Anticommuting sets for seven Pauli strings on three qubits

Each site has a spin ½ with Pauli matrices X, Y, Z, and a string is a product of these. Enclose the lowest eigenvalue E₀ of
  (a) H = −Z₂ + X₁Z₂ − Z₁Y₂ − 2Y₁Y₃ − 2Z₁X₂X₃ − Y₁X₂X₃ − Z₁Z₂X₃
  (b) H = Z₂ − X₁Z₂ − Z₁Y₂ − Y₁Y₃ + Z₁X₂X₃ − Y₁X₂X₃ + Z₁Z₂X₃
  (c) H = Z₂ + 4X₁Z₂ − 3Z₁Y₂ − 4Y₁Y₃ − 2Z₁X₂X₃ + 3Y₁X₂X₃ + Z₁Z₂X₃

Bounds are rounded outwards (lower ones down, upper ones up). Percentages come from the rounded numbers as printed.

(a) Giving each term its own lowest eigenvalue, E₀ ≥ −9. These terms anticommute:
  Z₂ with Z₁Y₂, Z₁X₂X₃, Y₁X₂X₃
  X₁Z₂ with Y₁Y₃, Z₁Z₂X₃
  Z₁Y₂ with Y₁Y₃, Z₁X₂X₃, Z₁Z₂X₃
  Y₁Y₃ with Y₁X₂X₃
  Z₁X₂X₃ with Y₁X₂X₃, Z₁Z₂X₃
A sum Σ aP of mutually anticommuting strings squares to Σ a², so it is at least −√(Σ a²). Splitting the terms into such groups,
  −Z₂ − Z₁Y₂ − 2Z₁X₂X₃ ≥ −√(1 + 1 + 4) = −√6
  X₁Z₂ − Z₁Z₂X₃ ≥ −√(1 + 1) = −√2
  −Y₁X₂X₃ − 2Y₁Y₃ ≥ −√(1 + 4) = −√5
and E₀ ≥ −√2 − √5 − √6 ≥ −6.0998.

Putting a = ⟨P⟩ gives Σ⟨P⟩² ≤ 1 on any such set. These inequalities can be added with weights, even where the sets overlap. The weighted sets
  1 × {Z₂, Z₁Y₂, Z₁X₂X₃}
  5 × {Z₂, Z₁X₂X₃, Y₁X₂X₃}
  6 × {Z₁Y₂, Z₁X₂X₃, Z₁Z₂X₃}
  7 × {X₁Z₂, Y₁Y₃}
  2 × {Y₁Y₃, Y₁X₂X₃}
add up to 6⟨Z₂⟩² + 7⟨X₁Z₂⟩² + 7⟨Z₁Y₂⟩² + 9⟨Y₁Y₃⟩² + 12⟨Z₁X₂X₃⟩² + 7⟨Y₁X₂X₃⟩² + 6⟨Z₁Z₂X₃⟩² ≤ 21. By Cauchy–Schwarz, with each squared coupling divided by its coefficient in that sum,
  ⟨H⟩² ≤ 21·(1/6 + 1/7 + 1/7 + 4/9 + 4/12 + 1/7 + 1/6) = 97/3,
so E₀ ≥ −5.6863.

For an upper bound, take the state (unnormalized, with Z = 1 on ↑):
  5|↑↑↑⟩ + (5 − i)|↑↑↓⟩ + (2 + i)|↑↓↑⟩ + (2 + i)|↑↓↓⟩ + 2|↓↑↑⟩ − 6|↓↑↓⟩ + (3 + i)|↓↓↑⟩ + 2i|↓↓↓⟩ on sites 1, 2 and 3, with ⟨Z₂⟩ = 67/115, ⟨X₁Z₂⟩ = −58/115, ⟨Y₁Y₃⟩ = 18/23, ⟨Z₁Y₂⟩ = ⟨Y₁X₂X₃⟩ = 44/115, ⟨Z₁X₂X₃⟩ = 74/115, ⟨Z₁Z₂X₃⟩ = 68/115
This gives ⟨H⟩ = −67/115 − 58/115 − 44/115 − 2·(18/23) − 2·(74/115) − 44/115 − 68/115 = −609/115 ≤ −5.2956.

Hence −5.6863 ≤ E₀ ≤ −5.2956, a gap of 7.4% of the trial energy's depth below the spectrum's mean (at 0). Numerically (uncertified) E₀ ≈ −5.3272, so the lower bound has 92% of the slack. In the numerical ground state the sets have Σ⟨P⟩² ≈ 0.91, 0.92, 0.91, 0.89, 0.84. Equality in the bound would need, among other things, ⟨Z₁Y₂⟩ ≈ 0.53, ⟨Y₁X₂X₃⟩ ≈ 0.53 and ⟨X₁Z₂⟩ ≈ −0.53, where that state has 0.34, 0.37 and −0.44.

(b) Term by term, E₀ ≥ −7. Grouping the terms,
  Z₂ − Z₁Y₂ + Z₁X₂X₃ ≥ −√(1 + 1 + 1) = −√3
  −X₁Z₂ + Z₁Z₂X₃ ≥ −√(1 + 1) = −√2
  −Y₁X₂X₃ − Y₁Y₃ ≥ −√(1 + 1) = −√2
and E₀ ≥ −2√2 − √3 ≥ −4.5605.

The weighted sets
  1 × {Z₂, Z₁X₂X₃, Y₁X₂X₃}
  1 × {Z₁Y₂, Z₁X₂X₃, Z₁Z₂X₃}
  1 × {X₁Z₂, Y₁Y₃}
add up to ⟨Z₂⟩² + ⟨X₁Z₂⟩² + ⟨Z₁Y₂⟩² + ⟨Y₁Y₃⟩² + 2⟨Z₁X₂X₃⟩² + ⟨Y₁X₂X₃⟩² + ⟨Z₁Z₂X₃⟩² ≤ 3. By Cauchy–Schwarz,
  ⟨H⟩² ≤ 3·(1 + 1 + 1 + 1 + 1/2 + 1 + 1) = 39/2,
so E₀ ≥ −√78/2 ≥ −4.4159.

For an upper bound, take the state:
  (2 − 3i)|↑↑↑⟩ + 3i|↑↑↓⟩ − |↑↓↑⟩ − 7|↑↓↓⟩ + (1 − 2i)|↓↑↑⟩ + (−2 + 2i)|↓↑↓⟩ − 6|↓↓↑⟩ + (7 + i)|↓↓↓⟩ on sites 1, 2 and 3, with ⟨Z₂⟩ = −101/171, ⟨X₁Z₂⟩ = 2/3, ⟨Y₁Y₃⟩ = ⟨Y₁X₂X₃⟩ = 106/171, ⟨Z₁Y₂⟩ = 92/171, ⟨Z₁X₂X₃⟩ = −62/171, ⟨Z₁Z₂X₃⟩ = −104/171
This gives ⟨H⟩ = −101/171 − 2/3 − 92/171 − 106/171 − 62/171 − 106/171 − 104/171 = −685/171 ≤ −4.0058.

Hence −4.4159 ≤ E₀ ≤ −4.0058, a gap of 10% of the trial energy's depth below the spectrum's mean (at 0). Numerically E₀ ≈ −4.0365, so the lower bound has 93% of the slack. In the ground state the sets have Σ⟨P⟩² ≈ 0.89, 0.82, 0.81. Equality in the bound would need, among other things, ⟨Z₁Y₂⟩ ≈ 0.68, ⟨Z₂⟩ ≈ −0.68 and ⟨Z₁Z₂X₃⟩ ≈ −0.68, where that state has 0.55, −0.60 and −0.60.

(c) Term by term, E₀ ≥ −18. Grouping the terms,
  Z₂ − 2Z₁X₂X₃ + 3Y₁X₂X₃ ≥ −√(1 + 4 + 9) = −√14
  4X₁Z₂ − 4Y₁Y₃ ≥ −√(16 + 16) = −4√2
  −3Z₁Y₂ + Z₁Z₂X₃ ≥ −√(9 + 1) = −√10
and E₀ ≥ −4√2 − √10 − √14 ≥ −12.5608.

The weighted sets
  1 × {Z₂, Z₁Y₂, Z₁X₂X₃}
  1 × {Z₂, Z₁X₂X₃, Y₁X₂X₃}
  2 × {Z₁Y₂, Z₁X₂X₃, Z₁Z₂X₃}
  4 × {X₁Z₂, Y₁Y₃}
  2 × {Y₁Y₃, Y₁X₂X₃}
add up to 2⟨Z₂⟩² + 4⟨X₁Z₂⟩² + 3⟨Z₁Y₂⟩² + 6⟨Y₁Y₃⟩² + 4⟨Z₁X₂X₃⟩² + 3⟨Y₁X₂X₃⟩² + 2⟨Z₁Z₂X₃⟩² ≤ 10. By Cauchy–Schwarz,
  ⟨H⟩² ≤ 10·(1/2 + 16/4 + 9/3 + 16/6 + 4/4 + 9/3 + 1/2) = 440/3,
so E₀ ≥ −12.1107.

For an upper bound, take the state:
  (1 + 3i)|↑↑↑⟩ + (−2 − 3i)|↑↑↓⟩ − 5|↑↓↑⟩ + 2|↑↓↓⟩ + (−2 − 3i)|↓↑↑⟩ + (1 + 2i)|↓↑↓⟩ + (−4 + i)|↓↓↑⟩ + 5|↓↓↓⟩ on sites 1, 2 and 3, with ⟨Z₂⟩ = −15/56, ⟨X₁Z₂⟩ = −7/8, ⟨Y₁Y₃⟩ = 23/56, ⟨Z₁Y₂⟩ = 45/56, ⟨Y₁X₂X₃⟩ = −45/56, ⟨Z₁X₂X₃⟩ = 3/7, ⟨Z₁Z₂X₃⟩ = −13/56
This gives ⟨H⟩ = −15/56 + 4·(−7/8) − 3·(45/56) − 4·(23/56) − 2·(3/7) + 3·(−45/56) − 13/56 = −317/28 ≤ −11.3214.

Hence −12.1107 ≤ E₀ ≤ −11.3214, a gap of 7.0% of the trial energy's depth below the spectrum's mean (at 0). Numerically E₀ ≈ −11.3784, so the lower bound has 93% of the slack. In the ground state the sets have Σ⟨P⟩² ≈ 0.87, 0.88, 0.87, 0.95, 0.88. Equality in the bound would need, among other things, ⟨Y₁Y₃⟩ ≈ 0.55, ⟨Z₁Z₂X₃⟩ ≈ −0.41 and ⟨Z₂⟩ ≈ −0.41, where that state has 0.43, −0.19 and −0.20.